Weighted cluster bounds for the Hubbard model on the cross-linked ladder at n = 1/4

Spin-½ electrons move on an infinite one-dimensional lattice with sites A and B in each cell. Each cell's bonds, with the far end's cell offset in brackets, are of three types:
  α (legs): A–A(1), B–B(1), with t = 1
  β (rungs): A–B, with t = 0.5
  γ (diagonals): A–B(1), B–A(1), with t = −0.3
Each site has five bonds.

  H = −Σ_bonds t T_ij + Σ_sites U d_i,

with T_ij = Σ_σ (c†_iσ c_jσ + h.c.), n_i = n_i↑ + n_i↓ and d_i = n_i↑ n_i↓. Here U = 3. There are n = 1/4 electrons per site, or 1/2 per cell, and e is the ground-state energy per site. How well do clusters of 2 to 8 sites, and stars, bound e from below?

Bounds are rounded outwards (lower ones down, upper ones up), and levels are rounded down unless marked “about”; a tiny safety margin can shift even round values. Unless stated otherwise, gaps and percentages come from the printed numbers.

Single bonds. Sharing each site's terms equally among its bonds writes H − μ Σ n_i, with μ = −3.6, as a sum of two-site operators h.
  α, 2 per cell: h = −T_12 + 0.6(d_1 + d_2) + 0.72(n_1 + n_2). With N = 0 to 4 electrons the lowest levels are 0, −0.28, 1.74 − 0.1√409 ≥ −0.2824, 1.76 and 4.08.
  β, 1 per cell: h = −0.5 T_12 + 0.6(d_1 + d_2) + 0.72(n_1 + n_2). The levels are 0, 0.22, 1.74 − 0.1√109 ≥ 0.6959, 2.26 and 4.08.
  γ, 2 per cell: h = 0.3 T_12 + 0.6(d_1 + d_2) + 0.72(n_1 + n_2). The levels are 0, 0.42, 1.74 − 0.3√5 ≥ 1.0691, 2.46 and 4.08.
A cell has ⟨Σ n_i⟩ = 0.5, so e ≥ [2 × (−0.2824) + 0 + 2 × (0) − 3.6 × 0.5]/2 = −1.1824.

Stars. Give each site its own terms, with μ = −1.5, and half of each of its bonds. Its neighbours then enter through a single orbital 2, with hopping ½√(Σt²).
  Σt² = 2 × 1² + 0.5² + 2 × 0.3², so h = −√0.6075 T_12 + 3 d_1 + 1.5 n_1, with lowest levels 0, 0.75 − 0.3√13 ≥ −0.3317, −0.6256, 3.75 − 0.9√7 ≥ 1.3688 and 6 for N = 0 to 4.
So e ≥ [2 × (−0.6256) − 1.5 × 0.5]/2 = −1.0006.

Upper bounds come from trial states. Uncorrelated sites, filled at random so as to minimize just the on-site terms, have energy 0. A Hartree–Fock state (local spins up to 0.12, hardly any net spin) gives e ≤ −0.4516. Matrix-product states of bond dimension 16, 40 and 100 give e ≤ −0.4582, −0.4637 and −0.4654. A gap is the distance from a lower bound to −0.4654, relative to the energy 0.4654 gained over the uncorrelated sites.

Anderson's clusters. Averaging a ground state over the lattice's symmetries keeps its energy and gives equivalent terms equal means. All sites are equivalent. So if a cluster operator h has the same total coefficient, for each type of term, as one cell of H − μ Σ n_i, then 2e − 0.5μ = ⟨h⟩, which is at least the lowest level λ of h over all sectors of particle number and Sᶻ. Each bound has its own best μ, and a cluster's means refer to a mixture of the lowest states of h with the right density. The table gives the lower bound on e when each total is shared equally, and when the shares are optimized. Sites are named by position, so B1 is site B of cell 1.
row | sites | shape | bonds | largest sector | equal weights | optimized | gap | seconds
(a) | A0 B0 A1 | triangle | 1α 1β 1γ | 9 | −0.7511 | −0.5271 | 13% | <0.1
(b) | A0 B0 A1 B1 | complete graph | 2α 2β 2γ | 36 | −0.5251 | −0.5251 | 13% | <0.1
(c) | A0 B0 A1 B1 A2 | five triangles | 3α 2β 3γ | 100 | −0.5608 | −0.5167 | 11% | 0.2
(d) | A0 B0 A1 B1 A2 B2 | eight triangles | 4α 3β 4γ | 400 | −0.5484 | −0.5127 | 10% | 0.3
(e) | A0 B0 A1 B1 A2 B2 A3 | nine triangles | 5α 3β 5γ | 1225 | −0.5445 | −0.5089 | 9.3% | 2
(f) | A0 B0 A1 B1 A2 B2 A3 B3 | twelve triangles | 6α 4β 6γ | 4900 | −0.5539 | −0.5088 | 9.3% | 4
With equal weights (c), (d), (e) and (f) each lose to some smaller cluster. Optimized, (c) with 5 sites beats every equal-weight row.

Number the sites as listed, from 1. Row (a) has bonds α 13, β 12, γ 23. Its optimized weights, at μ = −2.11, round to
  h = −2 T_13 − 0.5 T_12 + 0.6 T_23 + 2 d_1 + 2 d_2 + 2 d_3 + 1.67 n_1 + 0.15 n_2 + 2.4 n_3.
With 0, 1, 2, … electrons the lowest levels are about 0.000, 0.000, 0.002, 0.94, 2.84, 8.22, 14.44. The proved minimum gives e ≥ [−0.0001 − 2.11 × 0.5]/2 ≥ −0.5276. A separate certificate, not shown, has less rounded coefficients, and its own minimum over all particle numbers gives −0.5271.

Row (c) has bonds α 13 24 35, β 12 34, γ 14 23 45. Its optimized weights, at μ = −1.93, round to
  h = −0.75 T_13 − 0.63 T_24 − 0.62 T_35 − 0.26 T_12 − 0.24 T_34 + 0.28 T_14 + 0.31 T_23 + 0.01 T_45 + 0.78 d_1 + d_2 + 2.16 d_3 + 1.2 d_4 + 0.86 d_5 + 0.7 n_1 + 0.61 n_2 + 1.36 n_3 + 0.62 n_4 + 0.57 n_5.
The levels are about 0.00, −0.068, −0.070, 0.18, 0.60, 1.48, 2.69, 4.49, 6.54, 9.68, 13.72. The proved minimum gives e ≥ [−0.0697 − 1.93 × 0.5]/2 ≥ −0.5174. A separate certificate with less rounded coefficients gives −0.5167.

Row (d) has bonds α 13 24 35 46, β 12 34 56, γ 14 23 36 45. Its optimized weights, at μ = −1.95, round to
  h = −2(T_13 + T_24 + T_35 + T_46)/4 − 0.27(T_12 + T_56)/2 − 0.23 T_34 + 0.6(T_14 + T_23 + T_36 + T_45)/4 + 2.47(d_1 + d_2 + d_5 + d_6)/4 + 3.53(d_3 + d_4)/2 + 1.9(n_1 + n_2 + n_5 + n_6)/4 + 2(n_3 + n_4)/2.
The levels are about 0.00, −0.050, −0.050, 0.13, 0.35, 0.94, 1.62, 2.66, 3.80, 5.39, 7.37, 10.41, 13.80. The proved minimum gives e ≥ [−0.0505 − 1.95 × 0.5]/2 ≥ −0.5128. A separate certificate with less rounded coefficients gives −0.5127.

Row (f) has bonds α 13 24 35 46 57 68, β 12 34 56 78, γ 14 23 36 45 58 67. In its certificate, at μ = −1.69, h is the sum over rows of the coefficient times the average of the operators.
operators | equal share | mean at equal shares (uncertified) | optimized coefficient, rounded
T_ij on α bonds, total −2:
  T_13, T_24, T_57, T_68 | 2/3 | 0.45 | −1
  T_35, T_46 | 1/3 | 0.71 | −1
T_ij on β bonds, total −0.5:
  T_12, T_78 | 1/2 | −0.21 | −0.17
  T_34, T_56 | 1/2 | −0.47 | −0.33
T_ij on γ bonds, total 0.6:
  T_14, T_23, T_58, T_67 | 2/3 | −0.31 | 0.29
  T_36, T_45 | 1/3 | −0.47 | 0.31
d_i, total 6:
  d_1, d_2, d_7, d_8 | 1/2 | 0.0006 | 0.69
  d_3, d_4, d_5, d_6 | 1/2 | 0.004 | 5.31
n_i, total 3.38:
  n_1, n_2, n_7, n_8 | 1/2 | 0.14 | 0.64
  n_3, n_4, n_5, n_6 | 1/2 | 0.36 | 2.74
The levels are about 0.00, −0.10, −0.172, −0.171, −0.157, −0.05, 0.08, 0.35, 0.66, 1.14, 1.75, 2.58, 3.48, 5.27, 7.22, 9.89, 12.76. The proved minimum gives e ≥ [−0.1725 − 1.69 × 0.5]/2 ≥ −0.5088. Equal weights let ⟨T_12⟩ exceed ⟨T_34⟩ by 0.26, and the optimum brings both to about −0.31.

Reweighting (f) gains 0.0451, or 51% of its gap at equal weights. By the unrounded bounds of separate runs, reweighting only n_i gives 95% of that gain, only T_ij gives 91% and only d_i gives 6%. Reweighting all but n_i gives 91%, all but T_ij gives 99% and all but d_i gives 98%.

The gap 0.0434 of (f) splits among the terms of H by the difference of their uncertified means:
term | coefficient per site | mean in the bound | in the best trial state | part of the gap
T_ij on α bonds | −1 | 0.4975 | 0.4725 | 0.025
T_ij on β bonds | −0.25 | −0.3091 | −0.0667 | −0.061
T_ij on γ bonds | 0.3 | −0.3103 | −0.0640 | 0.074
d_i | 3 | 0.0015 | 0.0032 | 0.005

Result: −0.5088 ≤ e ≤ −0.4654, a gap of 9.3%. The lower bound comes from row (f), as worked above. The best mean-field energy found, −0.4516, is too high by 0.0138 to 0.0572.